Quantum energy of scalar vibrations on a two-dimensional net with coordination 4, 5 and 6 at T = 1/4

The infinite net has sites A to E in each cell (r₁,r₂). The bonds are A–B, A–B(−1,0), A–C, A–D(0,−1), B–C, B–C(1,0), B–E(0,−1), C–D, C–D(1,0), C–E, D–E, D–E(−1,0) and their translates, where a bare letter means cell 0. Each site has one displacement u, with mass 1. Bonds have energy ½κ(u − u′)², with κ = 1 on every bond. With ħ and Boltzmann's constant 1, bound W, the excess of the quantum over the classical mean energy per mode.

Bounds are rounded outwards (lower ones down, upper ones up), and the gaps between them come from the printed numbers.

W is the mean of g = T(y coth y − 1), y = 2√x, over the eigenvalues x = ω² of D, the matrix of force constants. As a sum of 2Tx/(x + ν²) over Matsubara frequencies ν, g(x) has derivatives of alternating sign. The absolute entries of D map the site weights (2, 3, 4, 3, 2) to (21, 29, 40, 29, 21), at most 21/2 times as much, so x ≤ 21/2.

Summing the squares in a row of Dᵏ gives the diagonal of D²ᵏ.
At A and E, D²: 4² + 4×1² = 20; D⁴: 20² + 9² + 3×8² + 2×2² + 9×1² = 690.
At B and D, D²: 5² + 5×1² = 30; D⁴: 30² + 2×10² + 9² + 2×8² + 5×2² + 5×1² = 1334.
At C, D²: 6² + 6×1² = 42; D⁴: 42² + 4×10² + 2×8² + 2×2² + 10×1² = 2310; D⁶: 308² + 4×88² + 2×55² + 2×30² + 4×13² + 4×12² + 2×11² + 4×3² + 8×2² = 135252.

For k = 0, 1, …, the moments mₖ = ⟨xᵏ⟩ begin 1, 24/5, 142/5, 924/5, 6358/5, 45404/5, 66608, 2493368/5. The means of (21/2 − x)xᵏ begin 57/10, 22, 567/5, 3344/5, 4271, 143702/5.

A Gauss, Radau or Lobatto rule replaces the spectrum by a few weighted nodes with the same moments up to order K, fixing none, one or both ends of x's range as nodes. The others are the roots of a polynomial that is orthogonal under the weight which vanishes at those ends. The rule integrates a Hermite interpolant of g, whose remainder has one sign, so rules with a node at 0 give lower bounds and the others upper bounds.
K = 1: Lobatto gives (19/35) g(0) + (16/35) g(21/2), so W ≥ 0.626.
   Gauss gives g(24/5), so W ≤ 0.846.
K = 2: Radau gives (67/355) g(0) + (288/355) g(71/12), so W ≥ 0.783.
   Radau gives 0.858388 g(220/57) + (536/3785) g(21/2) ≈ 0.6292 + 0.1940, so W ≤ 0.824.
K = 3: Lobatto gives 0.1364 g(0) + 0.7984 g(567/110) + 0.06518 g(21/2) ≈ 0 + 0.707 + 0.089, so W ≥ 0.796.
   Gauss, from the roots of 67x² − 606x + 1006, gives 0.4405 g(2.191) + 0.5595 g(6.854) ≈ 0.218 + 0.593, so W ≤ 0.811.
K = 4: Radau, from the roots of 503x² − 5346x + 12265, gives 0.072515 g(0) + 0.496528 g(3.35041) + 0.43096 g(7.2778) ≈ 0 + 0.33089 + 0.47359, so W ≥ 0.8044.
   Radau, from the roots of 8119x² − 65868x + 92702, gives 0.3568 g(1.812) + 0.6192 g(6.301) + 0.02402 g(21/2) ≈ 0.1532 + 0.6224 + 0.0329, so W ≤ 0.8085.
K = 5: Lobatto, from the roots of 46351x² − 453002x + 925949, gives 0.05842847 g(0) + 0.4303844 g(2.911191) + 0.5003980 g(6.862105) + 0.01078911 g(21/2) ≈ 0 + 0.2604 + 0.5303 + 0.0148, so W ≥ 0.8055.
   Gauss, from the roots of 4447x³ − 59332x² + 217589x − 181204, gives 0.213028 g(1.17747) + 0.4703 g(4.537) + 0.31667 g(7.6276) ≈ 0.06537 + 0.38350 + 0.35814, so W ≤ 0.8071.
K = 6: Radau, from the roots of 90602x³ − 1385103x² + 6306736x − 7990369, gives 0.03901 g(0) + 0.28836 g(2.1092) + 0.43116 g(5.3221) + 0.24147 g(7.8565) ≈ 0 + 0.13856 + 0.38964 + 0.27806, so W ≥ 0.80626.
   Radau, from the roots of 5680687x³ − 70100886x² + 231782477x − 166494296, gives 0.175422 g(0.992040) + 0.432882 g(4.04582) + 0.3872224 g(7.302355) + 0.004474 g(21/2) ≈ 0.046819 + 0.327413 + 0.426409 + 0.006130, so W ≤ 0.80678.

Gaps are relative to the last row's midpoint, W ≈ 0.807, and some odd K are skipped.
K | W ≥ | W ≤ | gap/W
6 | 0.80626 | 0.80678 | 0.064%
7 | 0.80637 | 0.80658 | 0.026%
8 | 0.806475 | 0.806541 | 0.0082%
10 | 0.8065024 | 0.8065105 | 0.0010%
12 | 0.80650529 | 0.80650629 | 0.00012%
13 | 0.80650552 | 0.80650591 | 4.8×10⁻⁵%
These rules and 20 exact moments took 0.1 s. The Wigner–Kirkwood series begins 8/5 − 568/225 + 1408/225 − 406912/23625 ≈ −11.89, with growing terms. At K = 8, knowing only x ≤ 21 gives W ≤ 0.806556, and having no ceiling W ≤ 0.806571, which multiply the gap by 1.2 and 1.5.

Taking diagonal elements on A alone, with moments 1, 4, 20, 113, 690, 4435, …, bounds its kinetic energy per coordinate: 0.48313270 ≤ ⟨p²/2m⟩ ≤ 0.48313287, where classically it is 1/8.